Anticommuting sets for the cluster model in a field on a star with three arms

Each site has a spin ½ with Pauli matrices X, Y, Z, and a string is a product of these. Enclose the lowest eigenvalue E₀ of
  (a) H = −4X₁Z₂Z₃Z₄ − 2Z₁X₂ − 2Z₁X₃ − 2Z₁X₄ − Y₁ − Y₂ − Y₃ − Y₄
  (b) H = −X₁Z₂Z₃Z₄ − Z₁X₂ − Z₁X₃ − Z₁X₄ − Y₁ − 2Y₂ − 2Y₃ − 2Y₄
  (c) H = −X₁Z₂Z₃Z₄ − 3Z₁X₂ − 3Z₁X₃ − 3Z₁X₄ − 3Y₁ − 3Y₂ − 3Y₃ − 3Y₄

Bounds are rounded outwards (lower ones down, upper ones up). Percentages come from the rounded numbers as printed.

(a) Giving each term its own lowest eigenvalue, E₀ ≥ −14. These terms anticommute:
  X₁Z₂Z₃Z₄ with Y₁, Y₂, Y₃, Y₄
  Z₁X₂ with Y₁, Y₂
  Z₁X₃ with Y₁, Y₃
  Z₁X₄ with Y₁, Y₄
A sum Σ aP of mutually anticommuting strings squares to Σ a², so it is at least −√(Σ a²). Splitting the terms into such groups,
  −Y₁ − 2Z₁X₂ ≥ −√(1 + 4) = −√5
  −Y₂ − 4X₁Z₂Z₃Z₄ ≥ −√(1 + 16) = −√17
  −2Z₁X₃ − Y₃ ≥ −√(4 + 1) = −√5
  −2Z₁X₄ − Y₄ ≥ −√(4 + 1) = −√5
and E₀ ≥ −3√5 − √17 ≥ −10.8314.

Putting a = ⟨P⟩ gives Σ⟨P⟩² ≤ 1 on any such set. These inequalities can be added with weights, even where the sets overlap. The weighted sets
  4 × {Z₁X₂, Y₂}
  4 × {Z₁X₃, Y₃}
  5 × {X₁Z₂Z₃Z₄, Y₁}
  1 × {X₁Z₂Z₃Z₄, Y₂}
  1 × {X₁Z₂Z₃Z₄, Y₃}
  4 × {Z₁X₄, Y₄}
  1 × {X₁Z₂Z₃Z₄, Y₄}
add up to 8⟨X₁Z₂Z₃Z₄⟩² + 4⟨Z₁X₂⟩² + 4⟨Z₁X₃⟩² + 4⟨Z₁X₄⟩² + 5⟨Y₁⟩² + 5⟨Y₂⟩² + 5⟨Y₃⟩² + 5⟨Y₄⟩² ≤ 20. By Cauchy–Schwarz, with each squared coupling divided by its coefficient in that sum,
  ⟨H⟩² ≤ 20·(16/8 + 4/4 + 4/4 + 4/4 + 1/5 + 1/5 + 1/5 + 1/5) = 116,
so E₀ ≥ −2√29 ≥ −10.7704.

For an upper bound, take the state with Z₁X₂ = Z₁X₃ = Z₁X₄ = X₁Z₂Z₃Z₄ = 1. Only products of the fixed strings have nonzero means, so ⟨Y₁⟩ = ⟨Y₂⟩ = ⟨Y₃⟩ = ⟨Y₄⟩ = 0. This gives ⟨H⟩ = −4 − 2 − 2 − 2 = −10.

Hence −10.7704 ≤ E₀ ≤ −10, a gap of 7.7% of the trial energy's depth below the spectrum's mean (at 0). Numerically (uncertified) E₀ ≈ −10.2937, so the lower bound has 62% of the slack. In the numerical ground state the sets have Σ⟨P⟩² ≈ 0.99, 0.99, 0.92, 0.94, 0.94, 0.99, 0.94. Equality in the bound would need, among other things, ⟨Y₁⟩ ≈ 0.37, ⟨Y₂⟩ ≈ 0.37 and ⟨Y₃⟩ ≈ 0.37, where that state has 0.09, 0.16 and 0.16.

(b) Term by term, E₀ ≥ −11. Grouping the terms,
  −Y₁ − Z₁X₂ ≥ −√(1 + 1) = −√2
  −2Y₂ − X₁Z₂Z₃Z₄ ≥ −√(4 + 1) = −√5
  −Z₁X₃ − 2Y₃ ≥ −√(1 + 4) = −√5
  −Z₁X₄ − 2Y₄ ≥ −√(1 + 4) = −√5
and E₀ ≥ −√2 − 3√5 ≥ −8.1225.

The weighted sets
  7 × {Z₁X₂, Y₂}
  7 × {Z₁X₃, Y₃}
  4 × {X₁Z₂Z₃Z₄, Y₁}
  1 × {X₁Z₂Z₃Z₄, Y₂}
  1 × {X₁Z₂Z₃Z₄, Y₃}
  7 × {Z₁X₄, Y₄}
  1 × {X₁Z₂Z₃Z₄, Y₄}
add up to 7⟨X₁Z₂Z₃Z₄⟩² + 7⟨Z₁X₂⟩² + 7⟨Z₁X₃⟩² + 7⟨Z₁X₄⟩² + 4⟨Y₁⟩² + 8⟨Y₂⟩² + 8⟨Y₃⟩² + 8⟨Y₄⟩² ≤ 28. By Cauchy–Schwarz,
  ⟨H⟩² ≤ 28·(1/7 + 1/7 + 1/7 + 1/7 + 1/4 + 4/8 + 4/8 + 4/8) = 65,
so E₀ ≥ −√65 ≥ −8.0623.

For an upper bound, start from the state with Y₁ = Y₂ = Y₃ = Y₄ = 1. With c = cos θ and s = sin θ, U = exp(iθG/2) has U†PU = cP + i·sPG if P anticommutes with G. Apply U in turn for
  G = Z₁Z₃, c₁ = 24/25, s₁ = 7/25
  G = Z₁Z₄, c₂ = 24/25, s₂ = 7/25
  G = Z₁Z₂, c₃ = 24/25, s₃ = 7/25
Only products of the fixed strings have nonzero means in the starting state, so ⟨X₁Z₂Z₃Z₄⟩ = −s₁s₂s₃ = −343/15625, ⟨Z₁X₂⟩ = s₃ = 7/25, ⟨Z₁X₃⟩ = s₁ = 7/25, ⟨Z₁X₄⟩ = s₂ = 7/25, ⟨Y₁⟩ = c₁c₂c₃ = 13824/15625, ⟨Y₂⟩ = c₃ = 24/25, ⟨Y₃⟩ = c₁ = 24/25, ⟨Y₄⟩ = c₂ = 24/25. This gives ⟨H⟩ = 343/15625 − 7/25 − 7/25 − 7/25 − 13824/15625 − 2·(24/25) − 2·(24/25) − 2·(24/25) ≤ −7.4627.

Hence −8.0623 ≤ E₀ ≤ −7.4627, a gap of 8.0% of the trial energy's depth below the spectrum's mean (at 0). Numerically E₀ ≈ −7.5308, so the lower bound has 89% of the slack. In the ground state the sets have Σ⟨P⟩² ≈ 0.98, 0.98, 0.75, 0.91, 0.91, 0.98, 0.91. Equality in the bound would need, among other things, ⟨X₁Z₂Z₃Z₄⟩ ≈ 0.50, ⟨Z₁X₂⟩ ≈ 0.50 and ⟨Z₁X₃⟩ ≈ 0.50, where that state has 0.11, 0.29 and 0.29.

(c) Term by term, E₀ ≥ −22. Grouping the terms,
  −3Y₁ − 3Z₁X₂ ≥ −√(9 + 9) = −3√2
  −3Y₂ − X₁Z₂Z₃Z₄ ≥ −√(9 + 1) = −√10
  −3Z₁X₃ − 3Y₃ ≥ −√(9 + 9) = −3√2
  −3Z₁X₄ − 3Y₄ ≥ −√(9 + 9) = −3√2
and E₀ ≥ −9√2 − √10 ≥ −15.8902.

The weighted sets
  1 × {Z₁X₂, Y₁}
  5 × {Z₁X₂, Y₂}
  1 × {Z₁X₃, Y₁}
  5 × {Z₁X₃, Y₃}
  1 × {Z₁X₄, Y₁}
  2 × {X₁Z₂Z₃Z₄, Y₁}
  5 × {Z₁X₄, Y₄}
add up to 2⟨X₁Z₂Z₃Z₄⟩² + 6⟨Z₁X₂⟩² + 6⟨Z₁X₃⟩² + 6⟨Z₁X₄⟩² + 5⟨Y₁⟩² + 5⟨Y₂⟩² + 5⟨Y₃⟩² + 5⟨Y₄⟩² ≤ 20. By Cauchy–Schwarz,
  ⟨H⟩² ≤ 20·(1/2 + 9/6 + 9/6 + 9/6 + 9/5 + 9/5 + 9/5 + 9/5) = 244,
so E₀ ≥ −2√61 ≥ −15.6205.

For an upper bound, start from the state with Y₁ = Y₂ = Y₃ = Y₄ = 1. Apply U in turn for
  G = Z₁Z₄, c₁ = 15/17, s₁ = 8/17
  G = Z₁Z₃, c₂ = 15/17, s₂ = 8/17
  G = Z₁Z₂, c₃ = 15/17, s₃ = 8/17
Then ⟨X₁Z₂Z₃Z₄⟩ = −s₁s₂s₃ = −512/4913, ⟨Z₁X₂⟩ = s₃ = 8/17, ⟨Z₁X₃⟩ = s₂ = 8/17, ⟨Z₁X₄⟩ = s₁ = 8/17, ⟨Y₁⟩ = c₁c₂c₃ = 3375/4913, ⟨Y₂⟩ = c₃ = 15/17, ⟨Y₃⟩ = c₂ = 15/17, ⟨Y₄⟩ = c₁ = 15/17. This gives ⟨H⟩ = 512/4913 − 3·(8/17) − 3·(8/17) − 3·(8/17) − 3·(3375/4913) − 3·(15/17) − 3·(15/17) − 3·(15/17) ≤ −14.1331.

Hence −15.6205 ≤ E₀ ≤ −14.1331, a gap of 11% of the trial energy's depth below the spectrum's mean (at 0). Numerically E₀ ≈ −14.1772, so the lower bound has 97% of the slack. In the ground state the sets have Σ⟨P⟩² ≈ 0.72, 0.99, 0.72, 0.99, 0.72, 0.51, 0.99. Equality in the bound would need, among other things, ⟨X₁Z₂Z₃Z₄⟩ ≈ 0.64, ⟨Z₁X₂⟩ ≈ 0.64 and ⟨Z₁X₃⟩ ≈ 0.64, where that state has −0.08, 0.47 and 0.47.